Sobolev-type inequalities for a Coulomb-plus-linear potential in three dimensions

(a) A particle in three dimensions has H = −∇² + V with V = r/4 − 10/r (ħ²/2m = 1). E₀ is its lowest energy with angular momentum ℓ = 3. Bound E₀ from below by integrals over the classically allowed region.
(b) As in (a), with V = r/2 − 10/r.
(c) As in (a), with V = 9r − 10/r.

Bounds are rounded outwards (lower ones down, upper ones up), and integrals are rounded up. Gaps and percentages come from the rounded numbers as printed.

(a) Writing ψ = r³Yf(r), with Y a spherical harmonic, makes f a radial function in 9 dimensions, with ∇²f = f″ + 8f′/r and weight r⁸.

On the line, a well −v binds with energy at most κ², where κ^(2p − 1) = Cₚ∫vᵖ, C₁ = 1/2, C₂ = 3/16 and C₃ = 5/36 (Keller's sharp form of Sobolev's inequality). In the variable ln r, H ≥ μ says that the well r²(μ − V) binds with κ ≤ 7/2. V increases, so for μ = V(R) it is enough that Cₚ∫r^(2p − 1)(μ − V)ᵖ dr over (0, R) is at most (7/2)^(2p − 1).

With r = Rs, μ − V = a(1 − s) + b(1/s − 1), where a = R/4 and b = 10/R. Let Iₚ = ∫r^(2p − 1)(μ − V)ᵖ over (0, R).

I₁ = R²(a/6 + b/2) = R³/24 + 5R. At R = 1.3, with each term rounded up, that is at most 0.092 + 6.5 = 6.592, within the allowed 7, so E₀ ≥ (1/4)·1.3 − 10/1.3 = −3831/520 > −7.3674.

I₂ = R⁴(a²/60 + ab/15 + b²/12) = R⁶/960 + R⁴/6 + 25R²/3. At R = 4.3, with each term rounded up, that is at most 6.6 + 57 + 154.1 = 217.7, within the allowed 686/3, so E₀ ≥ (1/4)·4.3 − 10/4.3 = −2151/1720 > −1.2506.

I₃ = R⁶(a³/504 + 3a²b/280 + 3ab²/140 + b³/60) = R⁹/32256 + 3R⁷/448 + 15R⁵/28 + 50R³/3. At R = 4.83, with each term rounded up, that is at most 45 + 411 + 1409 + 1878 = 3743, within the allowed 151263/40, so E₀ ≥ (1/4)·4.83 − 10/4.83 > −0.8629.

Upper bound. The mean energy of any trial state is at least E₀. Take f = φ = √r·e^(−5r/3), so that f′/φ = 1/(2r) − 5/3. Averaging over the normalized φ², ⟨rⁿ⁺¹⟩/⟨rⁿ⟩ = 3(n + 10)/10, so ⟨1/r²⟩ = 25/162, ⟨1/r⟩ = 10/27 and ⟨r⟩ = 3. Then
  kinetic = ⟨25/9 − 5/(3r) + 1/(4r²)⟩ = 25/9 − 50/81 + 25/648 = 475/216
  potential = ⟨r/4 − 10/r⟩ = 3/4 − 100/27 = −319/108
and E₀ ≤ 475/216 − 319/108 = −163/216 < −0.7546.

So −0.8629 ≤ E₀ ≤ −0.7546, a gap of 4.8% of the kinetic energy (2.24). Numerically (uncertified) E₀ ≈ −0.75582. On the same scale the lower bounds −7.3674, −1.2506 and −0.8629 miss it by 295%, 22% and 4.8%, and the upper by 0.054%.

(b) With r = Rs, μ − V = a(1 − s) + b(1/s − 1), where a = R/2 and b = 10/R.

I₁ = R²(a/6 + b/2) = R³/12 + 5R. At R = 1.3, with each term rounded up, that is at most 0.184 + 6.5 = 6.684, within the allowed 7, so E₀ ≥ (1/2)·1.3 − 10/1.3 = −1831/260 > −7.0424.

I₂ = R⁴(a²/60 + ab/15 + b²/12) = R⁶/240 + R⁴/3 + 25R²/3. At R = 3.9, with each term rounded up, that is at most 14.7 + 77.2 + 126.8 = 218.7, within the allowed 686/3, so E₀ ≥ (1/2)·3.9 − 10/3.9 = −479/780 > −0.6142.

I₃ = R⁶(a³/504 + 3a²b/280 + 3ab²/140 + b³/60) = R⁹/4032 + 3R⁷/112 + 15R⁵/14 + 50R³/3. At R = 4.3, with each term rounded up, that is at most 125 + 729 + 1576 + 1326 = 3756, within the allowed 151263/40, so E₀ ≥ (1/2)·4.3 − 10/4.3 = −151/860 > −0.1756.

Upper bound. Take f = φ = r^(4/5) e^(−2r), so that f′/φ = 4/(5r) − 2. Averaging over the normalized φ², ⟨rⁿ⁺¹⟩/⟨rⁿ⟩ = (5n + 53)/20, so ⟨1/r²⟩ = 25/129, ⟨1/r⟩ = 5/12 and ⟨r⟩ = 53/20. Then
  kinetic = ⟨4 − 16/(5r) + 16/(25r²)⟩ = 4 − 4/3 + 16/129 = 120/43
  potential = ⟨r/2 − 10/r⟩ = 53/40 − 25/6 = −341/120
and E₀ ≤ 120/43 − 341/120 = −263/5160 < −0.0509.

So −0.1756 ≤ E₀ ≤ −0.0509, a gap of 4.6% of the kinetic energy (2.73). Numerically (uncertified) E₀ ≈ −0.05357. On the same scale the lower bounds −7.0424, −0.6142 and −0.1756 miss it by 256%, 21% and 4.5%, and the upper by 0.098%.

(c) With r = Rs, μ − V = a(1 − s) + b(1/s − 1), where a = 9R and b = 10/R.

I₁ = R²(a/6 + b/2) = 3R³/2 + 5R. At R = 1, with each term rounded up, that is at most 1.5 + 5 = 6.5, within the allowed 7, so E₀ ≥ 9 − 10 = −1.

I₂ = R⁴(a²/60 + ab/15 + b²/12) = 27R⁶/20 + 6R⁴ + 25R²/3. At R = 2.02, with each term rounded up, that is at most 91.8 + 99.9 + 34.1 = 225.8, within the allowed 686/3, so E₀ ≥ 9·2.02 − 10/2.02 = 66809/5050 > 13.22.

I₃ = R⁶(a³/504 + 3a²b/280 + 3ab²/140 + b³/60) = 81R⁹/56 + 243R⁷/28 + 135R⁵/7 + 50R³/3. At R = 2.105, with each term rounded up, that is at most 1174 + 1590 + 798 + 156 = 3718, within the allowed 151263/40, so E₀ ≥ 9·2.105 − 10/2.105 > 14.19.

Upper bound. Take f = φ = r² e^(−14r/3), so that f′/φ = 2/r − 14/3. Averaging over the normalized φ², ⟨rⁿ⁺¹⟩/⟨rⁿ⟩ = 3(n + 13)/28, so ⟨1/r²⟩ = 196/297, ⟨1/r⟩ = 7/9 and ⟨r⟩ = 39/28. Then
  kinetic = ⟨196/9 − 56/(3r) + 4/r²⟩ = 196/9 − 392/27 + 784/297 = 980/99
  potential = ⟨9r − 10/r⟩ = 351/28 − 70/9 = 1199/252
and E₀ ≤ 980/99 + 1199/252 = 13543/924 < 14.66.

So 14.19 ≤ E₀ ≤ 14.66, a gap of 4.7% of the kinetic energy (10.1). Numerically (uncertified) E₀ ≈ 14.628. On the same scale the lower bounds −1.00, 13.22 and 14.19 miss it by 155%, 14% and 4.3%, and the upper by 0.32%.